Which orbitals give the best lower bound from a few operators: 7 electrons in 6 orbitals of the methylperoxyl radical with its C–H6 bond stretched to 1.90 Å

The methylperoxyl radical (CH₃O₂, SMILES CO[O], with its heavy atoms numbered from the left), with its C–H6 bond stretched from 1.09 to 1.90 Å. Bond lengths in Å: C–H4 1.09. We keep 7 electrons in 6 localized ROHF/6-31G orbitals of the doublet, and freeze the other 18. Filled in the mean field: 1 = σ(C–H4), 2 = p(O2), 3 = σ(C–H6). Half filled: 4 = p(O3). Empty: 5 = σ*(C–H6), 6 = σ*(C–H4).

Let a_p and b_p remove an up and a down electron from orbital p, and E_pq = a_p†a_q + b_p†b_q. Then H = Σ h_pq E_pq + ½ Σ (pq|rs) (E_pq E_rs − δ_qr E_ps) is defined by these rounded integrals, with h_pq = h_qp and (pq|rs) = (qp|rs) = (rs|pq). Any others are set to zero. That can drop small repulsion integrals, apart from their mean field, which we add to h. With that and the rounding, this H is only a model of the active space. Energies are in millihartree.
h11 = −2876, h22 = −2777, h33 = −2282, h44 = −2187, h55 = −2133, h66 = −1945, h12 = −13, h13 = −64, h14 = 1, h15 = −32, h16 = −232, h23 = −92, h24 = 98, h25 = 39, h34 = 45, h35 = −364, h36 = −15, h45 = −12, h46 = 1, h56 = −17
(11|11) = 702, (11|22) = 277, (11|33) = 343, (11|44) = 197, (11|55) = 376, (11|66) = 642, (22|22) = 692, (22|33) = 245, (22|44) = 442, (22|55) = 277, (22|66) = 272, (33|33) = 481, (33|44) = 205, (33|55) = 480, (33|66) = 333, (44|44) = 740, (44|55) = 214, (44|66) = 198, (55|55) = 512, (55|66) = 366, (66|66) = 639
(13|13) = 17, (15|15) = 22, (16|16) = 158, (23|23) = 3, (24|24) = 90, (25|25) = 17, (34|34) = 3, (35|35) = 163, (36|36) = 14, (45|45) = 6, (56|56) = 18
(11|13) = −3, (11|16) = 10, (11|23) = 18, (11|24) = −35, (11|25) = 12, (11|26) = 3, (11|34) = −4, (11|35) = 123, (11|36) = 25, (11|45) = −6, (11|56) = 6, (22|13) = −3, (22|15) = −4, (22|16) = 38, (22|23) = 3, (22|24) = −104, (22|25) = −70, (22|26) = −5, (22|34) = −12, (22|35) = 58, (22|36) = −6, (22|45) = 34, (22|56) = −9, (33|12) = 3, (33|13) = 23, (33|15) = 23, (33|16) = 65, (33|23) = 3, (33|24) = −18, (33|25) = 26, (33|34) = 13, (33|35) = −7, (33|45) = −20, (33|56) = 5, (44|16) = 26, (44|23) = −6, (44|24) = 113, (44|25) = −23, (44|34) = −29, (44|35) = 26, (44|36) = −8, (44|45) = 33, (44|56) = −7, (55|12) = 3, (55|13) = 18, (55|15) = 19, (55|16) = 83, (55|23) = 5, (55|24) = −28, (55|25) = 24, (55|34) = 11, (55|35) = 6, (55|45) = −19, (66|13) = −7, (66|15) = −4, (66|16) = −19, (66|23) = 18, (66|24) = −32, (66|25) = 12, (66|26) = 3, (66|34) = −4, (66|35) = 119, (66|36) = 21, (66|45) = −5
(12|13) = 3, (12|15) = 3, (13|15) = 19, (13|16) = 14, (13|35) = 6, (13|36) = 10, (13|56) = 13, (15|16) = 9, (15|35) = 3, (15|36) = 12, (15|56) = 17, (16|23) = 6, (16|24) = −5, (16|25) = 5, (16|35) = 44, (16|36) = −11, (16|56) = −7, (23|24) = −4, (23|35) = 19, (24|25) = 20, (24|34) = −7, (24|35) = −12, (25|35) = −5, (25|45) = −8, (34|35) = −14, (34|45) = −3, (35|36) = 4, (35|45) = 10, (35|56) = −5, (36|56) = 14

E₀ is the lowest energy of this finite-basis H for 7 electrons with total spin 1/2. ⟨H⟩ is linear in the moments γ_pq = ⟨E_pq⟩ and Γ(pq|rs) = ⟨E_pq E_rs⟩ − δ_qr γ_ps, the spin-free one- and two-electron reduced density matrices (RDMs). As H is real, we can take the state to be real, with γ_pq = γ_qp and Γ(pq|rs) = Γ(rs|pq) = Γ(qp|sr). Minimizing ⟨H⟩ over all values of the moments that meet a chosen set of necessary conditions is a semidefinite program, and gives a lower bound (the variational 2-RDM method, or bootstrap).

Our operators are the excitations E_pq, the triplet excitations M_pq = √6 b_p†a_q, the singlet pairs S_pq = b_q a_p + b_p a_q, the triplet pairs T_pq = √6 a_q a_p, the hole pairs S† and T†, and c_p = √2 a_p and c†. The square roots only clear fractions. Averaging a state over all directions of its spin leaves γ and Γ unchanged, so we always do so, for trial states too. Then γ and Γ determine the averages of our operators' products. Normal ordering gives
⟨E_pq†E_rs⟩ = δ_pr γ_qs + Γ(qp|rs)
⟨M_pq†M_rs⟩ = 3δ_pr γ_qs − Γ(qp|rs) − 2Γ(qs|rp)
⟨S_pq†S_rs⟩ = Γ(pr|qs) + Γ(ps|qr)

The N-representability conditions that we impose are:
- Sum rules, two for the number of electrons and one for the total spin: Σ γ_pp = 7, Σ_r Γ(pq|rr) = 6γ_pq and Σ Γ(pq|qp) = −12.
- Box bounds: 0 ≤ γ_pp ≤ 2, 0 ≤ Γ(pp|qq) ≤ 4, and any other γ is within ±1 and Γ within ±2.
- ⟨A†A⟩ ≥ 0 for each single operator A above.
- The square O†O has ⟨O†O⟩ ≥ 0 for every real combination O of the operators in a chosen basis, so that their moment matrix ⟨A†B⟩ is positive semidefinite. It has a block for each type of operator, and the constant 1 counts as type E. Complete blocks give the P (S, T), Q (S†, T†) and G (E, M) conditions.

This H is small enough to diagonalize, so we do that first. To make a trial state, we take the main kets of the exact lowest state, and optimize and round their amplitudes. This trial state, which we don't normalize, gives an upper bound. In its kets, pq creates the singlet pair a_p†b_q† + a_q†b_p†, pp creates a_p†b_p†, and a lone p creates a_p†.
ψ = 100|11 22 33 4⟩ − 27|11 22 55 4⟩ − 9|22 33 66 4⟩ − 3|11 22 44 5⟩ + 3|22 55 66 4⟩ − 2|11 22 45 3⟩ + 2|11 22 55 3⟩ − 2|11 23 55 4⟩ + 2|11 33 44 5⟩ + 2|13 22 56 4⟩ − |11 22 56 4⟩ − |11 33 55 4⟩ − |11 35 44 2⟩ − |13 22 66 4⟩ − |16 22 35 4⟩ − |22 33 55 4⟩ − |22 33 56 4⟩
Its energy is U ≈ −11230.382, and its correlation energy, counted from its first ket, is 63. The orbitals hold 1.98, 2.00, 1.86, 1.00, 0.14 and 0.02 electrons. By the gap we mean U minus the lower bound, and by a gain or loss a rise or fall of the lower bound. We also solve with complete blocks beforehand, and use that bound and E₀ to judge our progress and decide when to stop.

We start with these operators in the basis:
Complete blocks: S†, T†
The bound is then −11561.

A complete block is the same condition in any orbitals, but a few operators are not, and nor are the box bounds. We add up to 23 operators in these orbitals, and then start again in atom-centred orbitals that span the same space. To set that budget, we made a first run in each set of orbitals, not shown here. Each could go past 11 operators while its gap was still large, but had to stop once it had 23 or more. They added 23 and 23 respectively, and both were cut off with their gaps still large. We took the smallest number, but at least 11. At each step we look for single operators or small groups that would rule out the current minimizer, and shortlist them, mainly by cheap estimates that use ψ. We try each candidate by solving again, and keep the one that raises the bound most per operator. Those that we show or work through are picked afterwards: the winner, and a sample that favours large gains and violations. Choices are made before rounding, and ties or very near ties are broken arbitrarily. Gains, losses and computed bounds follow from the rounded gaps, so a very small gain or loss shows as zero. Moments, matrix entries, weights and other diagnostics are each rounded from unrounded values, so they can disagree in the last digits, or show as zero when small. Numbers are computed in floating point unless they are called proved. Proved bounds are rounded outwards, and the windows between them come from the printed numbers, as do percentages. By the minimizer we mean the optimal moments, taken near their analytic centre if they aren't unique.

The dual solution is a certificate: it writes ⟨H⟩ as the bound plus nonnegative terms, such as weighted squares. A term's slack is its value in ψ, so the slacks add up to the gap and show where the bound, or ψ, falls short. In a tight certificate, an operator's square can therefore have a large weight only if the operator nearly annihilates ψ. A certificate's split into squares isn't unique, so squares that we quote in different places can come from different splits. If a square averages to −v at the minimizer, forcing it up to zero should raise the bound by about kv²/2, where k is its stiffness. A new operator often gains more than that, since it allows other squares too. One extra solve gives the stiffness of every square: 1/k = gᵀ(∇²Φ)⁻¹g, where g is the gradient of that average with respect to the independent moments, and Φ = −μ Σ log det is the interior-point solver's barrier, summed over the blocks and scalar inequalities, at the central path's point with μ = gap/200.

Step 1. The gap is 331. We try 12 candidates, and show 9.
Slack in each block or other part of the certificate, leaving out any that rounds to zero: box bounds 1, single operators 3, S† 182, T† 145.
(a) The minimizer has Γ(56|56) = −1.17 (0.00 in ψ; coefficient 18 in ⟨H⟩, counting every term with this moment) and Γ(46|56) = −0.86 (0.00 in ψ; coefficient 0 in ⟨H⟩). For A = M56, B = M65 and C = M64,
⟨A†A⟩ = 3γ66 − 2Γ(55|66) − Γ(56|65) = 0
⟨A†B⟩ = −3Γ(56|56) = 3.51, ⟨B†B⟩ = 3γ55 − 2Γ(55|66) − Γ(56|65) = 0.98
⟨A†C⟩ = −3Γ(46|56) = 2.58, ⟨B†C⟩ = 3γ45 − 2Γ(45|66) − Γ(46|65) = −3.53, ⟨C†C⟩ = 3γ44 − 2Γ(44|66) − Γ(46|64) = 2.99
So O = A − B − 0.7C has ⟨O†O⟩ = −13, against 1.9 in ψ.
Adding M56, M64 and M65 would give the enlarged matrix the lowest eigenvalue −5.3, whose eigenvector's square has stiffness 1.2, which suggests a gain of 17. They gain 8.
(b) The minimizer has Γ(56|56) = −1.17 (0.00 in ψ; coefficient 18 in ⟨H⟩), γ55 = 0.38, γ66 = 0.06, Γ(55|66) = 0.11 and Γ(56|65) = −0.06. For O = M56 − 0.9 M65,
⟨O†O⟩ = [3γ66 − 2Γ(55|66) − Γ(56|65)] + 0.81[3γ55 − 2Γ(55|66) − Γ(56|65)] + 5.4Γ(56|56) = 0.02 + 0.79 − 6.32 = −5.51, against 0.39 in ψ.
Adding M56 and M65 would give eigenvalue −3.1 and stiffness 2.3, so we expect 11. They gain 6.
(c) The minimizer has Γ(35|66) = −1.11 (0.00 in ψ; coefficient 238 in ⟨H⟩), Γ(33|66) = 0.11, Γ(36|63) = −0.06 and Γ(36|65) = 0.65. For O = M36 − M56,
⟨O†O⟩ = [3γ66 − 2Γ(33|66) − Γ(36|63)] + [3γ66 − 2Γ(55|66) − Γ(56|65)] + 2[2Γ(35|66) + Γ(36|65)] = 0.02 + 0.02 − 3.14 = −3.10, against 0.06 in ψ.
Adding M36 and M56 would give eigenvalue −1.6 and stiffness 55, so we expect 70. They gain 42.
Gains from other candidates: E35 and E44 → 24; E35 and E66 → 75; E44, E56 and E65 → 12; S36 and S55 → 6; S55, S56 and S66 → 12; T36 and T56 → 59.
We keep E35 and E66. The new certificate has E35 in the square of E66 + 0.62 E35, with weight 92, and its cross terms with E35 supply 114 of the coefficient 238 of Γ(35|66) in ⟨H⟩.

Step 2. The gap is 256.1. We try 30 candidates, and show 11.
(a) The minimizer has Γ(44|45) = −0.91 (−0.01 in ψ; coefficient 66 in ⟨H⟩), Γ(44|44) = 0, Γ(44|55) = 0.37 and Γ(45|54) = −0.25. For O = S44 + S45,
⟨O†O⟩ = 2Γ(44|44) + [Γ(44|55) + Γ(45|54)] + 4Γ(44|45) = 0.00 + 0.12 − 3.64 = −3.52, against 0.05 in ψ.
Adding S44 and S45 would give eigenvalue −1.8 and stiffness 29, so we expect 47. They gain 27.9.
(b) The minimizer has Γ(45|56) = −1.99 (0.00 in ψ; coefficient 0 in ⟨H⟩) and γ56 = 0.72 (0.01 in ψ; coefficient −34 in ⟨H⟩). For A = M46, B = M55 and C = M56,
⟨A†A⟩ = 3γ66 − 2Γ(44|66) − Γ(46|64) = 0
⟨A†B⟩ = −2Γ(45|56) − Γ(46|55) = 3.21, ⟨B†B⟩ = 3γ55 − 3Γ(55|55) = 0.74
⟨A†C⟩ = −2Γ(45|66) − Γ(46|65) = −1.40, ⟨B†C⟩ = 3γ56 − 3Γ(55|56) = 2.26, ⟨C†C⟩ = 3γ66 − 2Γ(55|66) − Γ(56|65) = 0.08
So O = A − B + 0.8C has ⟨O†O⟩ = −11, against 0.1 in ψ.
Adding M46, M55 and M56 would give eigenvalue −4.4 and stiffness 2.6, so we expect 25. They gain 12.8.
Gains from other candidates: E15 → 1.4; E44, E45 and E65 → 36.2; E45 → 11.0; E45 and E65 → 21.2; E53 → 9.6; E54 → 9.9; E55 → 5.5; E56 → 9.5; M35 and M56 → 9.3.
We keep S44 and S45. Since S45 takes an electron from the nearly empty σ*(C–H6), it nearly annihilates ψ, and its square averages to only 0.073 there. The new certificate has S45 in the square of S44 + 0.82 S45, with weight 13, and its cross terms with S45 supply 43 of the coefficient 66 of Γ(44|45) in ⟨H⟩.

Step 3. The gap is 228.2. We try 31 candidates, and show 10.
Slack by part: box bounds 2, single operators 3, E 10, S† 148, T† 65.
Terms with most slack, taking at most one from each block: the square of S55† + 0.93 S11† + 0.91 S33† − 0.71 S16† + … with weight 17 has 66; the square of T13† + 0.98 T15† − 0.36 T36† − 0.3 T56† + … with weight 48 has 28.
The off-diagonal moments that lower the minimizer's energy most, relative to ψ, are γ35 = 0.30 (0.01 in ψ; coefficient −728 in ⟨H⟩), Γ(16|55) = −0.33 (0.00 in ψ; coefficient 166 in ⟨H⟩), Γ(16|35) = −0.63 (−0.08 in ψ; coefficient 88 in ⟨H⟩) and Γ(35|66) = −0.14 (0.00 in ψ; coefficient 238 in ⟨H⟩).
add | lowest eigenvector of the enlarged matrix | eigenvalue −v | eigenvector's square in ψ | k | kv²/2 | gain
E33 | 0.8 E66 + 0.6 E35 − 0.1 E33 | −0.059 | 0.14 | 760 | 1.3 | 5.5
E36 | 0.7 E66 + 0.7 E36 + 0.08 E35 | −0.23 | 0.022 | 79 | 2.1 | 2.2
E44 | 0.8 E66 + 0.5 E35 − 0.2 E44 | −0.052 | 0.10 | 1000 | 1.4 | 3.3
E45 | 0.7 E45 + 0.7 E66 + 0.2 E35 | −0.68 | 0.058 | 42 | 10 | 9.9
E45, E46, E56 | 0.7 E46 − 0.6 E56 − 0.4 E45 − 0.1 E35 + … | −2.6 | 0.03 | 5.2 | 18 | 22.4
E53 | 0.7 E35 + 0.6 E66 + 0.3 E53 | −0.14 | 0.037 | 1000 | 10 | 12.2
M35, M56 | 0.8 M56 + 0.6 M35 | −1.0 | 0.19 | 30 | 15 | 5.7
M45, M66 | 0.7 M45 + 0.7 M66 | −3.0 | 0.11 | 1.4 | 6.3 | 1.2
S55 | 0.7 S55 − 0.7 S45 + … | −1.4 | 0.20 | 27 | 26 | 10.9
T15, T16 | 0.8 T16 − 0.7 T15 | −2.0 | 0.17 | 8.1 | 16 | 12.7
We keep E53, which moves an electron from σ(C–H6) to σ*(C–H6). To see why E35 and E53 go together, note that E35|11 22 55 4⟩ = E53|11 22 33 4⟩. These kets have amplitudes −27 and 100 in ψ, so they cancel in E35 + 0.27 E53. Its square averages to 0.0062 in ψ, against 0.14 for E35 alone. The new certificate has E53 in the square of E66 + 0.94 E35 + 0.32 E53, with weight 54, and its cross terms with E53 supply 33 of the coefficient 163 of Γ(35|35) in ⟨H⟩.

Step 4. The gap is 216.0. We try 31 candidates, and show 13.
(a) The minimizer has Γ(45|55) = 0.79 (−0.01 in ψ; coefficient −38 in ⟨H⟩), Γ(44|55) = 0.40, Γ(45|54) = −0.19 and Γ(55|55) = 0. For O = S55 − 0.9 S45,
⟨O†O⟩ = 2Γ(55|55) + 0.81[Γ(44|55) + Γ(45|54)] − 3.6Γ(45|55) = 0.00 + 0.17 − 2.84 = −2.67, against 0.36 in ψ.
Adding S55 would give eigenvalue −1.5 and stiffness 28, so we expect 32. It gains 12.4.
(b) The minimizer has Γ(45|66) = −0.79 (0.00 in ψ; coefficient −10 in ⟨H⟩), γ44 = 1.02, γ66 = 0.07 and Γ(66|66) = 0. For O = E66 + 0.6 E54,
⟨O†O⟩ = [γ66 + Γ(66|66)] + 0.36[γ44 + Γ(45|54)] + 1.2Γ(45|66) = 0.07 + 0.30 − 0.95 = −0.58, against 0.37 in ψ.
Adding E54 would give eigenvalue −0.51 and stiffness 57, so we expect 7.4. It gains 11.7.
Gains from other candidates: E15 → 1.7; E16 → 10.4; E24 → 10.0; E45 → 11.5; E55 → 6.9; E65 → 10.3; M35 and M56 → 6.6; M45 and M55 → 9.4; M45, M55 and M56 → 13.1; S56 → 0.7; T35 and T36 → 11.8.
We keep S55, which takes a singlet pair from σ*(C–H6).

Step 5. The gap is 203.6. We try 31 candidates, and show 8.
add | eigenvector | −v | in ψ | k | kv²/2 | gain
E16 | 0.8 E16 + 0.5 E35 + 0.4 E53 − 0.2 E66 | −0.30 | 0.092 | 160 | 7.2 | 13.0
E36 | 0.7 E36 + 0.6 E66 − 0.2 E35 − 0.2 E53 | −0.32 | 0.038 | 84 | 4.3 | 4.4
M35, M56 | 0.8 M56 + 0.6 M35 | −1.1 | 0.19 | 37 | 22 | 8.1
M45, M46 | 0.7 M46 − 0.7 M45 | −2.7 | 0.11 | 2.0 | 7.3 | 5.0
S36 | 0.7 S55 − 0.7 S36 − 0.05 S45 + … | −0.89 | 0.15 | 110 | 44 | 10.5
S66 | 0.7 S66 + 0.6 S55 − 0.4 S45 + … | −2.2 | 0.13 | 3.7 | 9.0 | 4.4
T15, T16 | 0.8 T16 − 0.6 T15 | −1.9 | 0.17 | 9.2 | 17 | 14.9
T35, T36, T46 | 0.7 T36 − 0.7 T35 − 0.3 T46 | −2.2 | 0.03 | 8.5 | 21 | 16.7
We keep E16, which moves an electron from σ*(C–H4) to σ(C–H4). Since E16 takes an electron from the nearly empty σ*(C–H4), it nearly annihilates ψ, and its square averages to only 0.020 there. The new certificate has E16 in the square of E16 − 0.46 E66 + 0.3 E35 + 0.22 E53, with weight 73, and its cross terms with E16 supply 32 of the coefficient 88 of Γ(16|35) in ⟨H⟩.

Step 6. The gap is 190.6. We try 30 candidates, and show 10.
(a) The minimizer has Γ(56|56) = −0.80 (0.00 in ψ; coefficient 18 in ⟨H⟩), Γ(55|55) = 0.01 and Γ(66|66) = 0. For O = S55 + S66,
⟨O†O⟩ = 2Γ(55|55) + 2Γ(66|66) + 4Γ(56|56) = 0.02 + 0.00 − 3.20 = −3.18, against 0.32 in ψ.
Adding S66 would give eigenvalue −2.2 and stiffness 3.5, so we expect 8.5. It gains 4.4.
(b) The minimizer has Γ(35|65) = 0.48 (0.00 in ψ; coefficient −10 in ⟨H⟩). For A = M56 and B = M35,
⟨A†A⟩ = 3γ66 − 2Γ(55|66) − Γ(56|65) = 0
⟨A†B⟩ = −3Γ(35|65) = −1.44, ⟨B†B⟩ = 3γ55 − 2Γ(33|55) − Γ(35|53) = 0.68
So O = A + 0.8B has ⟨O†O⟩ = −1.9, against 0.31 in ψ.
Adding M35 and M56 would give eigenvalue −1.1 and stiffness 33, so we expect 20. They gain 8.2.
(c) The minimizer has Γ(16|55) = −0.49 (0.00 in ψ; coefficient 166 in ⟨H⟩), γ55 = 0.31, γ66 = 0.08 and Γ(16|61) = 0.01. For O = E16 + 0.8 E55,
⟨O†O⟩ = [γ66 + Γ(16|61)] + 0.64[γ55 + Γ(55|55)] + 1.6Γ(16|55) = 0.09 + 0.20 − 0.78 = −0.49, against 0.20 in ψ.
Adding E55 would give eigenvalue −0.57 and stiffness 81, so we expect 13. It gains 26.7.
Gains from other candidates: E11 → 9.9; E15 → 6.8; E61 → 9.4; M45 and M46 → 5.7; S36 → 9.5; T15 and T16 → 18.1; T35 and T36 → 15.0.
We keep E55, which counts the electrons in σ*(C–H6).

In tables, O combines the new operators, and perhaps some already in the basis, so that its square has a negative average at the minimizer.

Steps 7 to 21, showing only what we keep:
step | gap | add | O | ⟨O†O⟩ | in ψ | gain
7 | 163.9 | E65 | E66 − 0.9 E65 | −1.4 | 0.14 | 15.0
8 | 148.9 | E61 | E16 + 0.6 E35 + 0.3 E53 + 0.3 E61 | −0.11 | 0.091 | 13.0
9 | 135.9 | E63 | E66 − 0.5 E16 + 0.4 E63 | −0.17 | 0.33 | 8.0
10 | 127.9 | E56 | E56 + 0.9 E66 | −0.65 | 0.052 | 8.4
11 | 119.5 | E36 | E36 + 0.9 E56 | −0.68 | 0.019 | 14.1
12 | 105.4 | E15 | E15 − 0.8 E66 + 0.6 E55 + 0.6 E65 | −0.56 | 0.17 | 12.8
13 | 92.6 | E44 | E55 + E56 + E65 − 0.8 E44 | −0.74 | 0.87 | 11.6
14 | 81.0 | 1 | E44 − 0.7 E55 − 0.8 | −0.16 | 0.14 | 13.1
15 | 67.9 | E33 | E55 − 0.7 E44 + 0.6 E33 − 0.6 | −0.10 | 0.047 | 13.0
16 | 54.9 | E25 | E25 + 0.7 E66 − 0.4 E44 | −0.41 | 0.17 | 12.2
17 | 42.7 | S35 | S35 + S45 | −0.60 | 0.070 | 5.6
18 | 37.1 | E11 | E44 − E66 − 0.5 E11 + 0.3 E65 | −0.055 | 0.021 | 4.9
19 | 32.2 | E45 | E45 − 0.8 E35 | −0.37 | 0.15 | 5.1
20 | 27.12 | E24 | E24 − 0.8 E35 − 0.4 E53 | −0.11 | 0.062 | 2.94
21 | 24.18 | E34 | E34 + 0.8 E36 − 0.7 E66 + 0.5 E65 + 0.4 E55 | −0.16 | 0.16 | 2.95

With 23 operators added, the bound is −11251.61 and the gap is 21.23.

The sum-of-squares certificate for the conditions that we chose, rounded to rational numbers and verified in exact arithmetic, proves E₀ ≥ −11251.62. These are some of its main squares:
weight | operator | slack
295 | E16 + 0.17 E55 + 0.15 E35 − 0.17 + … | 1.4
196 | E66 + 0.74 E11 + 0.37 E35 − 1.53 + … | 1.0
115 | E35 − 0.34 E33 − 0.33 E55 + 0.65 + … | 1.3
The sum E11 + E66 counts the electrons in σ(C–H4) and σ*(C–H4) together, and that number fluctuates much less than its parts: its variance is 0.00092 in ψ, against 0.036 for E66 alone.

With the trial state, we have proved −11251.62 ≤ E₀ ≤ −11230.38, a window of 21.24, or 34% of ψ's correlation energy. Our earlier diagonalization gave E₀ ≈ −11231.26, so the lower bound is off by 20.36 and the upper by 0.88.

Now take atom-centred orbitals. In terms of the first set of orbitals χ, they are:
1 = sp(C→H4) ≈ 0.76χ1 + 0.65χ6
2 = s(H4) ≈ 0.65χ1 − 0.76χ6
3 = p(O2) ≈ 0.93χ2 − 0.33χ4 − 0.15χ5
4 = sp(C→H6) ≈ 0.10χ2 + 0.70χ3 + 0.70χ5
5 = s(H6) ≈ −0.08χ2 + 0.71χ3 + 0.09χ4 − 0.69χ5
6 = p(O3) ≈ 0.34χ2 + 0.94χ4
The integrals are rounded afresh, so E₀ may change a little:
h11 = −2716, h22 = −2107, h33 = −2768, h44 = −2582, h55 = −1836, h66 = −2196, h12 = −418, h13 = −11, h14 = −72, h15 = −12, h16 = 1, h24 = −13, h25 = −14, h26 = 2, h34 = −73, h35 = 3, h36 = −113, h45 = −77, h46 = 2, h56 = −3
(11|11) = 812, (11|22) = 498, (11|33) = 324, (11|44) = 597, (11|55) = 262, (11|66) = 209, (22|22) = 823, (22|33) = 246, (22|44) = 358, (22|55) = 202, (22|66) = 161, (33|33) = 809, (33|44) = 322, (33|55) = 194, (33|66) = 360, (44|44) = 658, (44|55) = 327, (44|66) = 221, (55|55) = 663, (55|66) = 172, (66|66) = 833
(12|12) = 14, (14|14) = 61, (24|24) = 7, (34|34) = 2, (36|36) = 2, (45|45) = 8
(11|12) = 7, (11|14) = 12, (11|15) = 4, (11|25) = −3, (11|34) = −2, (11|45) = −25, (22|12) = 26, (22|14) = 4, (22|15) = 5, (22|24) = −30, (22|25) = −9, (22|45) = −8, (33|12) = −3, (33|14) = −11, (33|24) = 4, (33|34) = −6, (33|35) = 2, (33|36) = −4, (33|45) = −9, (44|12) = −13, (44|14) = 27, (44|24) = 18, (44|34) = −5, (44|45) = −13, (55|12) = −2, (55|14) = 19, (55|15) = −4, (55|24) = 11, (55|34) = −3, (55|35) = 7, (55|45) = −6, (66|12) = −5, (66|14) = −9, (66|15) = −2, (66|24) = 6, (66|36) = −9, (66|46) = −2, (66|56) = −3
(12|14) = 2, (12|24) = −4, (14|15) = −6, (14|34) = −3, (14|45) = 3

As before, we first diagonalize H, solve with complete blocks, and make a trial state:
ψ = 50|12 33 45 6⟩ + 48|11 33 45 6⟩ + 34|22 33 45 6⟩ + 31|11 33 55 6⟩ + 28|12 33 55 6⟩ + 27|12 33 44 6⟩ + 25|11 33 44 6⟩ + 20|22 33 44 6⟩ − 18|11 45 66 3⟩ − 18|12 45 66 3⟩ + 17|22 33 55 6⟩ − 12|22 45 66 3⟩ − 11|12 44 66 3⟩ − 10|11 44 66 3⟩ − 10|11 55 66 3⟩ − 9|11 35 44 6⟩ − 9|12 35 44 6⟩ − 9|12 55 66 3⟩ − 8|22 44 66 3⟩ − 7|22 35 44 6⟩ + 6|11 34 55 6⟩ + 6|12 34 55 6⟩ − 5|22 55 66 3⟩ + 4|22 34 55 6⟩ + 3|14 25 33 6⟩ − 2|11 25 33 6⟩ + 2|11 33 66 5⟩ + 2|11 44 66 5⟩ + 2|12 33 66 5⟩ + 2|12 44 66 5⟩ + 2|22 44 66 5⟩ + |11 33 44 5⟩ − |11 55 66 4⟩ + |12 33 44 5⟩ − |12 33 55 4⟩ + |12 33 66 4⟩ − |12 55 66 4⟩
Its energy is U ≈ −11223.696, and its correlation energy, counted from the determinant of its most occupied natural orbitals, is 63. The orbitals hold 1.15, 0.85, 1.85, 1.01, 1.02 and 1.12 electrons.

With the same starting basis, the bound is −11804.

Step 1. The gap is 580. We try 12 candidates, and show 8.
Terms with most slack: the square of S22† + 0.52 S11† + 0.3 S14† + 0.29 S44† + … with weight 38 has 121; the square of T14† + 0.41 T26† + 0.26 T15† + 0.18 T56† + … with weight 38 has 51; the square of S12 with weight 36 has 41.
(a) The minimizer has Γ(11|55) = 1.87 (1.19 in ψ) and Γ(12|55) = 0.14 (0.98 in ψ; coefficient −4 in ⟨H⟩). For A = E11, B = E12 and C = E55,
⟨A†A⟩ = γ11 + Γ(11|11) = 1.00
⟨A†B⟩ = γ12 + Γ(11|12) = 1.95, ⟨B†B⟩ = γ22 + Γ(12|21) = 1.00
⟨A†C⟩ = Γ(11|55) = 1.87, ⟨B†C⟩ = Γ(12|55) = 0.14, ⟨C†C⟩ = γ55 + Γ(55|55) = 1.00
So O = A − 0.7B − 0.7C has ⟨O†O⟩ = −3.2, against 0.19 in ψ.
Adding E11, E12 and E55 would give eigenvalue −1.6 and stiffness 260, so we expect 333. They gain 214.
(b) The minimizer has Γ(12|22) = 0.97 (0.40 in ψ; coefficient 52 in ⟨H⟩), Γ(11|22) = 0, Γ(12|21) = 0 and Γ(22|22) = 0. For O = S12 − S22,
⟨O†O⟩ = [Γ(11|22) + Γ(12|21)] + 2Γ(22|22) − 4Γ(12|22) = 0.00 + 0.00 − 3.88 = −3.88, against 0.11 in ψ.
Adding S12 and S22 would give eigenvalue −1.9 and stiffness 300, so we expect 542. They gain 200.
(c) The minimizer has Γ(11|12) = 0.98 (0.57 in ψ; coefficient 14 in ⟨H⟩), Γ(12|12) = 0.00 (0.40 in ψ; coefficient 14 in ⟨H⟩) and Γ(11|11) = 0. For O = S12 − 0.7 S11 − 0.7 S22,
⟨O†O⟩ = [Γ(11|22) + Γ(12|21)] + 0.98Γ(11|11) + 0.98Γ(22|22) − 2.8Γ(11|12) − 2.8Γ(12|22) + 1.96Γ(12|12) = 0.00 + 0.00 + 0.00 − 2.74 − 2.72 + 0.00 = −5.46, against 0.04 in ψ.
Adding S11, S12 and S22 would give eigenvalue −2.8 and stiffness 160, so we expect 627, except that a gain can't exceed the gap. They gain 240.
Gains from other candidates: E21 and E22 → 180; M51 and M52 → 65; M51, M52 and M61 → 87; M51, M52 and M62 → 80; S11 and S12 → 174.
We keep S12 and S22. The operator S12 − 1.2 S22 takes an electron from the antibonding combination of sp(C→H4) and s(H4), φ1 − 1.2φ2 (where φ_p is orbital p), which holds only 0.019 electrons. So its square averages to only 0.037 in ψ, against 1.1 for S12 alone. The new certificate has S12 in the square of S22 − 0.98 S12, with weight 58.

Step 2. The gap is 380. We try 25 candidates, and show 9.
Terms with most slack: the square of S55† + 0.69 S14† + 0.66 S11† + 0.46 S44† + … with weight 32 has 82; the square of T14† + 0.3 T26† + 0.27 T15† − 0.19 T24† + … with weight 43 has 57; the square of M46 with weight 20 has 32.
(a) The minimizer has Γ(12|55) = 0.21 (0.98 in ψ; coefficient −4 in ⟨H⟩), Γ(11|55) = 1.87 (1.19 in ψ), Γ(22|55) = 1.42 (0.85 in ψ), γ11 = 0.98, γ12 = 0.92, γ22 = 1.02, Γ(15|51) = −0.80, Γ(15|52) = −0.26 and Γ(25|52) = −0.54. For O = M51 − 0.9 M52,
⟨O†O⟩ = [3γ11 − 2Γ(11|55) − Γ(15|51)] + 0.81[3γ22 − 2Γ(22|55) − Γ(25|52)] − 1.8[3γ12 − 2Γ(12|55) − Γ(15|52)] = 0.00 + 0.62 − 4.68 = −4.06, against 0.10 in ψ.
Adding M51 and M52 would give eigenvalue −2.3 and stiffness 22, so we expect 58. They gain 40.
(b) The minimizer has Γ(11|11) = 0 (0.57 in ψ), Γ(11|12) = 0.78 (0.57 in ψ; coefficient 14 in ⟨H⟩), Γ(11|22) = 0.48 and Γ(12|21) = 0.48. For O = S11 − 0.7 S12,
⟨O†O⟩ = 2Γ(11|11) + 0.49[Γ(11|22) + Γ(12|21)] − 2.8Γ(11|12) = 0.00 + 0.47 − 2.18 = −1.71, against 0.11 in ψ.
Adding S11 would give eigenvalue −1.2 and stiffness 92, so we expect 66. It gains 40.
(c) The minimizer has γ55 = 1.00 and Γ(55|55) = 0. For O = E11 − E55,
⟨O†O⟩ = [γ11 + Γ(11|11)] + [γ55 + Γ(55|55)] − 2Γ(11|55) = 0.98 + 1.00 − 3.74 = −1.76, against 0.63 in ψ.
Adding E11 and E55 would give eigenvalue −0.88 and stiffness 180, so we expect 70. They gain 51.
Gains from other candidates: E11, E12 and E55 → 90; S16 → 5; S24 → 9; S45 → 1; S46 → 0; T14 and T24 → 24.
We keep S11, which takes a singlet pair from sp(C→H4). The operator S11 − 1.2 S12 takes an electron from the antibonding combination of sp(C→H4) and s(H4), φ1 − 1.2φ2, which holds only 0.019 electrons. So its square averages to only 0.052 in ψ, against 1.1 for S11 alone. The new certificate has S11 in the square of S11 − 0.95 S12 + 0.17 S22, with weight 30.

Step 3. The gap is 340. We try 23 candidates, and show 8.
(a) The minimizer has Γ(44|66) = 2.22 (1.14 in ψ), γ44 = 1.11, γ66 = 1.11, Γ(44|44) = 0.30 and Γ(66|66) = 0.22. For O = E44 − E66,
⟨O†O⟩ = [γ44 + Γ(44|44)] + [γ66 + Γ(66|66)] − 2Γ(44|66) = 1.41 + 1.33 − 4.44 = −1.70, against 0.37 in ψ.
Adding E44 and E66 would give eigenvalue −0.85 and stiffness 180, so we expect 65. They gain 39.
(b) The minimizer has Γ(25|26) = 0.14 (0.00 in ψ; coefficient 0 in ⟨H⟩), Γ(55|66) = 0.63 (1.13 in ψ), Γ(15|26) = −0.20 (0.00 in ψ; coefficient 0 in ⟨H⟩), Γ(11|22) = 0.63, Γ(12|21) = 0.63, Γ(12|22) = 0.41, Γ(16|25) = −0.15, Γ(22|22) = 0.26 and Γ(56|65) = −0.28. For O = S22 − 0.8 S56 − 0.7 S12,
⟨O†O⟩ = 2Γ(22|22) + 0.64[Γ(55|66) + Γ(56|65)] + 0.49[Γ(11|22) + Γ(12|21)] − 3.2Γ(25|26) − 2.8Γ(12|22) + 1.12[Γ(15|26) + Γ(16|25)] = 0.52 + 0.22 + 0.62 − 0.45 − 1.15 − 0.39 = −0.63, against 0.36 in ψ.
Adding S56 would give eigenvalue −0.38 and stiffness 15, so we expect 1. It gains 1.
Gains from other candidates: E44, E63 and E66 → 58; M51 and M52 → 32; S24 → 9; S34 → 1; S44 → 3; S45 and S55 → 26.
We keep E44 and E66. Note that E44|12 33 45 6⟩ = E66|12 33 45 6⟩. So this ket of ψ is annihilated by E44 − E66. Its square averages to 0.37 in ψ, against 1.3 for E44 alone. The new certificate has E66 in the square of E66 − 0.88 E44, with weight 37.

Step 4. The gap is 301. We try 31 candidates, and show 14.
Slack by part: box bounds 5, single operators 12, E 13, S 2, S† 155, T† 114.
(a) The minimizer has Γ(44|66) = 1.63 (1.14 in ψ), Γ(11|44) = 0.54 (1.15 in ψ), Γ(11|66) = 1.48 (1.28 in ψ), γ11 = 1.03, γ44 = 1.15, γ66 = 1.14, Γ(11|11) = 0.39, Γ(44|44) = 0.70 and Γ(66|66) = 0.29. For O = E66 − 0.6 E11 − 0.6 E44,
⟨O†O⟩ = [γ66 + Γ(66|66)] + 0.36[γ11 + Γ(11|11)] + 0.36[γ44 + Γ(44|44)] − 1.2Γ(11|66) − 1.2Γ(44|66) + 0.72Γ(11|44) = 1.43 + 0.51 + 0.67 − 1.78 − 1.96 + 0.39 = −0.74, against 0.36 in ψ.
Adding E11 would give eigenvalue −0.43 and stiffness 280, so we expect 26. It gains 30.
(b) The minimizer has Γ(44|66) = 1.630 (1.14 in ψ), γ66 = 1.144, Γ(36|44) = 0.36, Γ(36|63) = −0.85 and Γ(36|66) = 0.484. For O = E66 − 0.7 E44 − 0.6 E36,
⟨O†O⟩ = [γ66 + Γ(66|66)] + 0.49[γ44 + Γ(44|44)] + 0.36[γ66 + Γ(36|63)] − 1.4Γ(44|66) − 1.2Γ(36|66) + 0.84Γ(36|44) = 1.434 + 0.907 + 0.106 − 2.282 − 0.581 + 0.302 = −0.114, against 0.33 in ψ.
Adding E36 would give eigenvalue −0.062 and stiffness 1200, so we expect 2. It gains 4.
Gains from other candidates: E11, E12 and E55 → 77; E34 → 24; E63 → 19; E64 → 22; E65 → 5; S24 → 2; S35 → 7; S44 → 16; S45 → 9; S46 → 8; S55 → 3; S56 → 7.
We keep E11, which counts the electrons in sp(C→H4). Note that E66|12 33 45 6⟩ = E11|12 33 45 6⟩. So this ket of ψ is annihilated by E66 − E11. Its square averages to 0.50 in ψ, against 1.3 for E66 alone. The new certificate has E11 in the square of E66 − 0.64 E44 − 0.43 E11, with weight 76.

Step 5. The gap is 271.4. We try 31 candidates, and show 8.
Terms with most slack: the square of S55† + 0.72 S14† + 0.42 S11† − 0.4 S45† + … with weight 28 has 74; the square of T14† + 0.3 T15† − 0.28 T24† + 0.23 T26† + … with weight 22 has 40.
Off the diagonal, the energy is lowered most by γ36 = 0.52 (0.32 in ψ; coefficient −226 in ⟨H⟩), γ14 = 0.32 (0.01 in ψ; coefficient −144 in ⟨H⟩) and γ34 = 0.39 (0.18 in ψ; coefficient −146 in ⟨H⟩).
add | eigenvector | −v | in ψ | k | kv²/2 | gain
E34 | 0.7 E66 − 0.5 E34 − 0.5 E44 − 0.1 E11 | −0.23 | 0.12 | 760 | 20 | 20.6
E63 | 0.8 E66 − 0.5 E63 − 0.4 E44 − 0.2 E11 | −0.22 | 0.095 | 1000 | 24 | 23.5
E64 | 0.7 E66 − 0.5 E44 + 0.4 E64 − 0.1 E11 | −0.34 | 0.27 | 410 | 24 | 24.6
M34, M65 | 0.8 M34 + 0.6 M65 | −1.1 | 0.25 | 43 | 26 | 13.0
S44 | 0.6 S12 − 0.5 S44 − 0.5 S22 − 0.4 S11 | −0.87 | 0.16 | 41 | 16 | 12.3
S45, S55 | 0.6 S45 − 0.6 S55 + 0.4 S12 − 0.3 S22 + … | −1.8 | 0.12 | 18 | 29 | 40.4
S46 | 0.6 S12 − 0.5 S46 − 0.5 S22 − 0.4 S11 | −1.2 | 0.18 | 13 | 9.4 | 6.1
S56 | 0.6 S12 + 0.6 S56 − 0.4 S22 − 0.4 S11 | −1.1 | 0.19 | 13 | 7.9 | 5.7
We keep E64, which moves an electron from sp(C→H6) to p(O3). The new certificate has E64 in the square of E66 − 0.64 E44 − 0.37 E11 + 0.25 E64, with weight 92.

Steps 6 to 17, showing only what we keep:
step | gap | add | O | ⟨O†O⟩ | in ψ | gain
6 | 246.8 | E63 | E66 − 0.8 E63 − 0.7 E44 | −0.32 | 0.30 | 19.4
7 | 227.4 | S45, S55 | S55 − 0.7 S45 | −1.5 | 0.04 | 43.1
8 | 184.3 | E12 | E12 − 0.9 E11 − 0.9 E44 + 0.7 E66 | −0.83 | 0.29 | 22.2
9 | 162.1 | S14, S24, S44 | S14 − S24 − S44 | −4.6 | 0.57 | 62.1
10 | 100.0 | S15 | S55 − 0.8 S15 − 0.6 S45 | −0.83 | 0.42 | 15.2
11 | 84.8 | E22 | E66 − 0.9 E22 − 0.5 E63 | −0.39 | 0.38 | 15.8
12 | 69.0 | E35 | E35 + 0.8 E66 − 0.5 E63 − 0.4 E22 | −0.38 | 0.24 | 10.6
13 | 58.4 | S25 | S22 − 0.9 S25 − 0.6 S12 | −0.77 | 0.32 | 5.4
14 | 53.0 | E45 | E35 − 0.9 E44 + 0.8 E45 + 0.6 E64 + 0.5 E66 | −0.52 | 0.28 | 4.7
15 | 48.3 | E21 | E22 − 0.7 E21 + 0.4 E64 | −0.038 | 0.13 | 4.8
16 | 43.5 | S16, S26 | S26 − 0.9 S16 | −1.2 | 0.02 | 6.9
17 | 36.6 | E55 | E11 − E55 + 0.8 E44 − 0.6 E12 + 0.6 E64 − 0.5 E45 | −0.31 | 0.46 | 3.3

With 23 operators added, the bound is −11257.0 and the gap is 33.3.

The sum-of-squares certificate for the conditions that we chose, rounded to rational numbers and verified in exact arithmetic, proves E₀ ≥ −11257.1. These are some of its main squares:
weight | operator | slack
121 | E11 − 0.82 E12 − 0.69 E22 + 0.53 E21 + … | 2.2
60 | S22 − 0.66 S12 + 0.17 S14 − 0.12 S24 + … | 0.7
53 | S55 − 0.66 S45 + 0.26 S44 + 0.16 S14 + … | 1.6

With the trial state, we have proved −11257.1 ≤ E₀ ≤ −11223.6, a window of 33.5, or 53% of ψ's correlation energy. Our earlier diagonalization gave E₀ ≈ −11226.2, so the lower bound is off by 30.9 and the upper by 2.6.

Each set of orbitals has its own trial state, and complete blocks would leave them gaps of 3.18 and 5.06. So to compare them, we give how far each gap is above that:
operators added, at most | localized orbitals | atom-centred orbitals
0 | 328 | 575
5 | 212.8 | 296
9 | 145.7 | 222.3
14 | 89.4 | 94.9
18 | 39.5 | 47.9
23 | 18.05 | 28.2